How much frustration a ferromagnet on a five-coordinated tetragonal net survives, J = (−1, −1, J₃)

Spins 1/2 sit on an infinite five-coordinated tetragonal net. Its 3D cell has four sites (A1 to A4), and A2(1,1,1) is A2 shifted by (1,1,1) cells. Each cell's ten bonds form three symmetry classes:
class 1, J₁ = −1: A1–A2(1,1,1), A1–A4, A2–A3, A3–A4(0,0,1) (making chains)
class 2, J₂ = −1: A1–A3(1,1,0), A2–A4(0,−1,0) (making dimers)
class 3, J₃ > 0: A1–A2, A1–A4(0,1,1), A2–A3(−1,0,−1), A3–A4 (making chains)
H = Σ J Sᵢ·Sⱼ counts each bond once, with ħ = 1. Bound J₃*, the largest J₃ at which the fully polarized state is a ground state.

Bounds are rounded outwards (lower ones down, upper ones up). Gaps and percentages come from the printed bounds.

Let p₁, p₂, p₃ average the singlet projector Π = 1/4 − S·S by class. A cell's energy exceeds the polarized state's by 4p₁ + 2p₂ − 4J₃p₃. Three spins obey aΠ₁₂ + bΠ₂₃ ≥ Π₁₃/(1/a + 1/b) for a, b > 0, like conductances in series. The path A1–A4–A3(0,0,−1)–A1(−1,−1,−1)–A2 spans a class-3 bond. Sharing each ferromagnetic coupling among that path's symmetry copies gives 1/3 to each of its three class-1 bonds and 1/2 to its one class-2 bond. So J₃* ≥ 1/(3 × 3 + 2) = 1/11.

To test magnons of long wavelength, tilt the spins by small angles proportional to u = 0, −4, 0, 3 on A1, A2, A3, A4, growing by −10, 11 and 0 per cell along the axes. A bond's Π is then proportional to (Δu)², and by class Σ(Δu)² is 3 × 3² + 4² = 43, 1² + 4² = 17 and 3² + 4² + 2 × 14² = 417. So J₃* ≤ (43 + 17)/417 = 20/139 < 0.144.

This optimized state lies below the polarized one for J₃ over its entry, by interval arithmetic.
state | J₃* ≤
one magnon, with Bloch phases (0°, 2°, −1°) per cell | 0.143
A search for compact bound states of two, three or four magnons found none that beats one magnon.

Spread the coefficients of 4p₁ + 2p₂ − 4J₃p₃ over a cluster to make an operator W, perhaps with added terms whose weights cancel over equivalent places. If W ≥ 0, then summing its symmetry copies shows that no state lies below the polarized one, so J₃* ≥ J₃. Here are five of 29 clusters tried with tuned weights, each the best trade-off of bound and simplicity in its size range:
I, a pentagon: A1, A2, A1(−1,−1,−1), A3(0,0,−1), A4
II, a square with four of its twelve neighbours: A1, A2, A3, A4, A3(0,0,−1), A1(−1,−1,−1), A2(0,1,0), A4(0,−1,0)
III, a square with six of its twelve neighbours: A1, A2, A3, A4, A3(0,0,−1), A1(−1,−1,−1), A2(0,1,0), A4(0,−1,0), A1(−1,−1,0), A3(1,1,0)
IV, a square with eight of its twelve neighbours: A1, A2, A3, A4, A3(0,0,−1), A1(−1,−1,−1), A4(0,0,1), A2(1,1,1), A2(0,1,0), A4(0,−1,0), A1(−1,−1,0), A3(1,1,0)
V, a square with eight of its twelve neighbours and two further sites: A1, A2, A3, A4, A3(0,0,−1), A1(−1,−1,−1), A4(0,0,1), A2(1,1,1), A2(0,1,0), A4(0,−1,0), A1(−1,−1,0), A3(1,1,0), A1(0,−1,0), A3(0,1,0)
The table has the best J₃ at which a search by Newton's method certified each, to 0.001, with the number of free weights in brackets.
cluster | sites | equal weights | tuned weights | added pair terms | added four-site terms | gap relative to 0.143 | seconds
I | 5 | 0.090 | 0.090 (2) | 0.090 (3) | none free | 37% | 0.1
II | 8 | 0.062 | 0.090 (2) | 0.090 (3) | none free | 37% | 0.7
III | 10 | 0.049 | 0.090 (3) | 0.090 (6) | 0.090 (9) | 37% | 3
IV | 12 | 0.039 | 0.090 (4) | 0.090 (10) | not run | 37% | 6
V | 14 | 0.064 | 0.090 (6) | 0.114 (16) | not run | 20% | 15

At J₃ = 0.09, number the sites of I from 1 to 5 and share out these weights evenly:
Π, class 1, total 4: 1.3 over 1–5; 1.3 over 2–3; 1.4 over 4–5
Π, class 2, total 2: 2 over 3–4
Π, class 3, total −0.36: −0.36 over 1–2
Interval Cholesky factorization proves W ≥ 0.0027 outside the polarized multiplet, where it vanishes, so J₃* ≥ 0.09.

The best lower bound is the table's entry for V with added pair terms, whose certificate isn't printed. So 0.114 ≤ J₃* ≤ 0.143. Cluster V closes 44% of the distance from 1/11 to 0.143. No state tried beats the single magnon's 0.143, but the bounds leave room for one.